Bose–Hubbard model on the zigzag chain at fixed chemical potential: moment bootstrap

Each site of the infinite zigzag chain (short bonds join i to i + 1, and long bonds i to i + 2) holds any number of bosons, n = b†b. A site has 2 short bonds and 2 long bonds.
H = −Σ_short (b_i†b_j + h.c.) − ¼ Σ_long (b_i†b_j + h.c.) + Σ n_i(n_i − 1) − ½ Σ n_i.
Bound e, the lowest energy per site over all particle numbers.

Bounds and proved ranges are rounded outwards (lower ends down, upper ends up). Gaps come from the rounded bounds.

For a first lower bound, dropping (b_i − b_j)†(b_i − b_j) ≥ 0 from every bond leaves n(n − 1) − 3n on each site. For n = 0, 1, 2, … this convex function starts 0, −3, −4, −3, 0, so e ≥ −4.

Trial states give the upper bounds −2.7354 from a mean-field product with ⟨n⟩ = 1.74 and |⟨b⟩| = 1.27; −2.7969 from a product of clusters of 4 sites; −2.8351, −2.8523, −2.8538 and −2.8540 from matrix-product states of bond dimension 2, 4, 8 and 12.

The bootstrap works with the moments of a large periodic lattice's ground state, which stays a ground state when averaged over the space group, complex conjugation and the global phase. Let 1 be a neighbour of site 0 across a short bond and 2 be a neighbour across a long bond, and average over the choices. Then
e = −½⟨n⟩ + ⟨b†²b²⟩ − 2⟨b₀†b₁⟩ − ½⟨b₀†b₂⟩.
Minimizing this under constraints that the ground state obeys gives a lower bound. For any operators O, the matrix ⟨O†O′⟩ is positive (positivity), and ⟨[H, O]⟩ = 0 (stationarity). As no O can lower the energy, the matrix G(O, O′) = ½⟨O†[H, O′] + O′†[H, O]⟩ is positive too (stability). For example,
G(b, b) = ½⟨n⟩ − 2⟨b†²b²⟩ + 2⟨b₀†b₁⟩ + ½⟨b₀†b₂⟩
G(b†, b†) = −1/2 + (7/2)⟨n⟩ + 2⟨b†²b²⟩ − 2⟨b₀†b₁⟩ − ½⟨b₀†b₂⟩
G(n, n) = 2⟨b₀†b₁⟩ + ½⟨b₀†b₂⟩
G(b², b²) = −⟨b†²b²⟩ − 4⟨b†³b³⟩ + 4⟨b₀†²b₀b₁⟩ + ⟨b₀†²b₀b₂⟩
G(b†b², b†b²) = −(3/2)⟨b†²b²⟩ − (11/2)⟨b†³b³⟩ − 2⟨b†⁴b⁴⟩ + 4⟨b₀†²b₀b₁⟩ + ⟨b₀†²b₀b₂⟩ + 2⟨b₀†³b₀²b₁⟩ + ½⟨b₀†³b₀²b₂⟩
G(b†², b†²) = 2 + 28⟨n⟩ + 25⟨b†²b²⟩ + 4⟨b†³b³⟩ − 8⟨b₀†b₁⟩ − 2⟨b₀†b₂⟩ − 4⟨b₀†²b₀b₁⟩ − ⟨b₀†²b₀b₂⟩
G(b, b†b²) = −(3/2)⟨b†²b²⟩ − 2⟨b†³b³⟩ + 2⟨b₀†²b₀b₁⟩ + ½⟨b₀†²b₀b₂⟩

The first rung is positivity for the operators 1, b₀², b₀³, and b, b† and n on site 0 and its 4 neighbours. Later rungs add stationarity and stability, which grow with the moments in use, and these groups of operators with their adjoints (not counting any that the first rung has):
hops (8 operators): b_i†b_j, n_j on bonds at site 0
far (48 operators): b within seven steps
two-step (20 operators): b_i†b_k for two-step paths that contain site 0, other than the hops
cubics (42 operators): b_i, n_i b_i, n_i b_j, b_i†b_j² on the hops' bonds
pairs (17 operators): b_i², b_i b_j there
quartics (25 operators): b_i†²b_i², b_i†²b_i b_j, n_i n_j there
integers: ⟨O†(n₀ − m)(n₀ − m − 1)O′⟩ is positive, for m = 0…3 and O of degree 2 or less
Each dual certificate is checked in interval arithmetic. Its residual is controlled by a priori bounds ⟨b†ᵏbᵏ⟩ ≤ 2.5, 3.8, 6.1, 12, … for k = 1, 2, …, which follow from G(bᵏ, bᵏ) ≥ 0.

Each row keeps the earlier constraints. Where there was a choice, the first column shows the gap that each candidate would leave, and the best was taken. Gaps to −2.8540 are relative to the size of the best trial state's hopping energy, which is 4.14.
gap if added | added | moments | largest matrix | e ≥ | gap | seconds (other candidates excluded)
– | first rung | 11 | 6 | −4.0001 | 28% | 0.02
– | stationarity and stability | 17 | 6 | −4.0001 | 28% | 0.02
hops 4.0%, far 28%, two-step 4.7%, cubics 5.4%, pairs 28%, quartics 21%, integers 28% | hops | 84 | 14 | −3.0189 | 4.0% | 0.04
far 4.0%, two-step 2.8%, cubics 2.4%, pairs 2.9%, quartics 2.1%, integers 4.0% | quartics | 221 | 39 | −2.9430 | 2.1% | 0.1
far 2.1%, two-step 1.3%, cubics 1.9%, pairs 2.1%, integers 2.1% | two-step | 407 | 59 | −2.9076 | 1.3% | 0.3
far 1.2%, cubics 1.1%, pairs 1.2%, integers 1.3% | cubics | 589 | 59 | −2.9005 | 1.1% | 0.8
far 0.61%, pairs 1.1%, integers 1.1% | far | 1170 | 59 | −2.8794 | 0.61% | 4
pairs 0.61%, integers 0.61% | pairs | 1170 | 59 | −2.8794 | 0.61% | 4
– | integers | 1191 | 59 | −2.8792 | 0.61% | 4
The last rung has 175 stationarity equations. Its gap is 1.8% without stability, 1.8%* without quartics, 1.2% without cubics, 1.1% without far, 0.97% without two-step, 0.79% without hops, 0.65% without stationarity and still 0.61% without integers or without pairs. An asterisk means that the solver stalled short of the optimum, and the entry is the best that was certified with those constraints or some of them.

Some optimal moments of the first and last rungs follow. They are uncertified, and quantities at an optimum use their unrounded values. Extremizing a moment on the last rung, with the energy held below the best trial state's, proves a range for it. A dash marks a first-rung moment that isn't in e, or a range that wasn't calculated.
moment | first rung | last rung | proved range
⟨n⟩ | 2.00 | 1.77 | 1.70 to 1.85
⟨b†²b²⟩ | 2.00 | 2.17 | 1.98 to 2.39
⟨b₀†b₁⟩ | 2.00 | 1.68 | 1.60 to 1.74
⟨b₀†b₂⟩ | 2.000 | 1.626 | –
⟨n₀n₁⟩ | – | 2.939 | –
⟨b†³b³⟩ | – | 1.739 | –
At the last optimum, G(b, b†b²)² ≤ G(b, b) G(b†b², b†b²) reads 0.718² ≤ 0.706 × 3.21. The density is strictly between 1 and 2, which excludes a Mott insulator of integer filling. Maximizing e under the same constraints, with no trial state, gives e ≤ −1.0403. In all, −2.8792 ≤ e ≤ −2.8540. Fitted to the last rung's moments, the operator A ≈ b₀ + 0.29n₀b₀ − 0.7 Σ_short b_j + 0.2 Σ_long b_j + 0.018n₀ Σ_short b_j − 0.0075n₀ Σ_long b_j − 0.19 Σ_short n_j b_j + 0.035 Σ_long n_j b_j has ⟨A†A⟩ = 0.00061 before rounding, against 1.8 for its first term alone, so its square is a nearly tight constraint.

With stationarity, stability, hops, quartics and two-step added, at other chemical potentials:
coefficient of Σ n | e ≥ | trial state's e | ⟨n⟩
1/2 | −1.389 | −1.347 | 1.04 to 1.36
0 | −2.082 | −2.034 | 1.30 to 1.63
−1 | −3.865 | −3.807 | 1.83 to 2.15
−3/2 | −4.952 | −4.889 | 2.10 to 2.41